A moment bootstrap for the Hubbard model on the decorated diamond lattice at n = 1

Spin-½ electrons move on an infinite three-dimensional lattice with sites A, B, C, D, E and F in each cell. Each cell's bonds, with the far end's cell offset in brackets, are A–C, B–C, B–D, B–E, B–F, D–A(1,0,0), E–A(0,1,0), F–A(0,0,1). Coordination numbers are 4 for A and B, and 2 for C, D, E and F.

  H = −Σ_bonds t T_ij + Σ_sites (U/2) q_i²,

with T_ij = Σ_σ (c†_iσ c_jσ + h.c.) and q_i = n_i − 1. Here t = 1 and U = 3. There is n = 1 electron per site, and e is the ground-state energy per site. Which families of operators raise the lower bound on e most?

Bounds on e are rounded outwards (lower ones down, upper ones up). Gaps and percentages come from the rounded bounds.

For any operators O_a, the matrix ⟨O_a† O_b⟩ is positive semidefinite. The expectation values (moments) of a ground state averaged over the symmetries of H, particle–hole included, obey this. So the least energy of all symmetric moments that do, and that have the given density, is a lower bound, which a sum of squares certifies. Sites are named by position, so B100 is site B of cell (1,0,0). The equations of motion
  [c↑(A111), H] = −[c↑(D011) + c↑(E101) + c↑(F110) + c↑(C111)] + 3(n↓(A111) − ½) c↑(A111),
  [c↑(C000), H] = −[c↑(A000) + c↑(B000)] + 3(n↓(C000) − ½) c↑(C000)
suggest which O to try.

Positive density matrices on single bonds, kept throughout, give e ≥ −2.0202. At that optimum the amplitudes g = ⟨c†_i↑ c_j↑⟩ around site A have Σg² = 4 × 0.4813² ≈ 0.927, above Pauli's limit ⟨n↑⟩(1 − ⟨n↑⟩) = 0.500 × 0.500 ≈ 0.250. Operators are taken from windows: those of radius 0 to 3, counted in bonds, around the sites B000 C000 D000 E000 hold 4, 8, 18 and 30 sites. Taking as O every c_i and c†_i in the largest window gives −1.1929. That optimum has Σg² = 4 × 0.241² ≈ 0.232. The site is empty, spin up, spin down or doubly occupied with probabilities 0.031, 0.469, 0.469 and 0.031, for which Cauchy–Schwarz allows 0.469(√0.031 + √0.031)² ≈ 0.058, so no state has these moments. Adding b_iσ = (2n_i,−σ − 1)c_iσ gives −0.8880. With windows of radius 0, 1, 2 and 3 this bound is −1.1784, −0.9260, −0.8918 and −0.8880.

Upper bounds come from trial states. Uncorrelated sites, filled at random so as to minimize just the on-site terms, have energy 0. A Hartree–Fock state (local spins up to 0.36, a net spin of 0.17 per site) gives e ≤ −0.7185. Separate rods holding 7/8 of the bonds, in matrix-product states of bond dimension 50, give e ≤ −0.6134. A gap is the distance from a lower bound to −0.7185, relative to the energy 0.7185 gained over the uncorrelated sites.

Each round now tries every remaining family and keeps the best. One-site operators fill the window of radius 3, and the others that of radius 2, which has 17 bonds. Here a pair i, j is a bond; a triple i, j, k is any three connected sites; l is two bonds from i; S is the spin. Adjoints and all spin components are included. The 4-site ρ is the density matrix of the sites B000 C000 D000 E000. A ground state also has ⟨[H, O]⟩ = 0, which is tried for number-conserving O of low degree whose equation needs no new moments. Trials above a size limit were skipped. Each entry is the rise of the rounded lower bound, in percent of the distance 0.1695 from −0.8880 to the upper bound, and 0 stands for anything under 0.05.
family | new moments at first | round 1 | round 2 | round 3 | round 4 | round 5 | round 6
{n_i, n_i², S_i, c†_i c_j} | 131 | 0 | 0 | 0.1 | 0.1 | 0.1 | 0.1
{c_i c_i, c_i c_j} | 45 | 0 | 0 | 0 | 0 | 0 | 0
q_i c_j | 62 | 9.4 | 0.2 | 0.4 | kept | kept | kept
S_i c_j | 76 | 42.8 | kept | kept | kept | kept | kept
c†_i c_j c_j | 62 | 2.5 | 0.2 | 0.2 | 0.9 | 0.5 | kept
S_i S_j | 34 | 0 | 0 | 0 | 0 | 0 | 0
q_i b_j | 62 | 8.6 | 0.4 | 0.4 | 1.7 | kept | kept
c†_i c_j c_k | 397 | 6.3 | 5.1 | not tried | not tried | not tried | not tried
S_i c_l | 110 | 25.4 | 5.8 | kept | kept | kept | kept
4-site ρ | 105 | 1.5 | 3.1 | 0.1 | 0.3 | 0.4 | 0.5
⟨[H, O]⟩ = 0 | 0 | 0 | 0 | 0.1 | 0.1 | 0.2 | 0.5
Once S_i c_j is in, the gain from 4-site ρ grows from 1.5% to 3.1%. Once q_i c_j is in, the gain from q_i b_j grows from 0.4% to 1.7%. Most of what S_i c_l offered in round 1 is also supplied by S_i c_j. Most of what q_i c_j offered in round 1 is also supplied by S_i c_j.

In the ladder each row adds to those above it. The last columns are some uncertified means at one optimum. Sums and limits use their unrounded values.
added | moments | largest matrix | seconds for this solve alone | lower bound | gap | q_i² on A and B | q_i² on C, D, E and F | T_ij | S_i·S_j | Σg² | its Cauchy–Schwarz limit
bonds only | 8 | 4 | <0.1 | −2.0202 | 181% | 0.365 | 0.365 | 1.925 | −0.477 | 0.927 | 0.232
c_i | 15 | 30 | <0.1 | −1.1929 | 66% | 0.062 | 0.062 | 0.964 | −0.704 | 0.232 | 0.058
b_i | 38 | 60 | <0.1 | −0.8880 | 24% | 0.312 | 0.154 | 0.898 | −0.410 | 0.202 | 0.215
S_i c_j | 114 | 94 | 0.2 | −0.8155 | 14% | 0.320 | 0.199 | 0.881 | −0.191 | 0.194 | 0.217
S_i c_l | 304 | 150 | 0.8 | −0.8056 | 12% | 0.335 | 0.207 | 0.885 | −0.170 | 0.196 | 0.223
q_i c_j | 435 | 184 | 1 | −0.8049 | 12% | 0.336 | 0.206 | 0.885 | −0.170 | 0.196 | 0.223
q_i b_j | 592 | 218 | 2 | −0.8021 | 12% | 0.335 | 0.208 | 0.883 | −0.173 | 0.195 | 0.223
c†_i c_j c_j | 779 | 252 | 4 | −0.8012 | 12% | 0.336 | 0.208 | 0.883 | −0.174 | 0.195 | 0.223
4-site ρ | 863 | 252 | 5 | −0.8003 | 11% | 0.336 | 0.209 | 0.883 | −0.175 | 0.195 | 0.223
A spin with four neighbours has Σ_j S_i·S_j ≥ −1.5. In the row 'b_i', site A holds a spin with probability 0.688, which allows −1.032, yet the sum is −1.640. The later rows respect this to 0.01 at that site.

From the bound −0.8003 after round 6, leaving out c_i costs 0.0923; b_i costs 0.0598; S_i c_j costs 0.0169; S_i c_l costs 0.0034; q_i c_j costs 0.0026; c†_i c_j c_j costs 0.0012; q_i b_j costs 0.0010; 4-site ρ costs 0.0009.

The gap 0.0818 of the best bound splits among the terms of H by the difference of their uncertified means:
term | coefficient per site | mean in the bound | in the best trial state | part of the gap
q_i² on A and B | 0.5 | 0.336 | 0.407 | 0.036
q_i² on C, D, E and F | 1 | 0.209 | 0.244 | 0.035
T_ij | −4/3 | 0.883 | 0.875 | 0.011

Result: −0.8003 ≤ e ≤ −0.7185, a gap of 11%.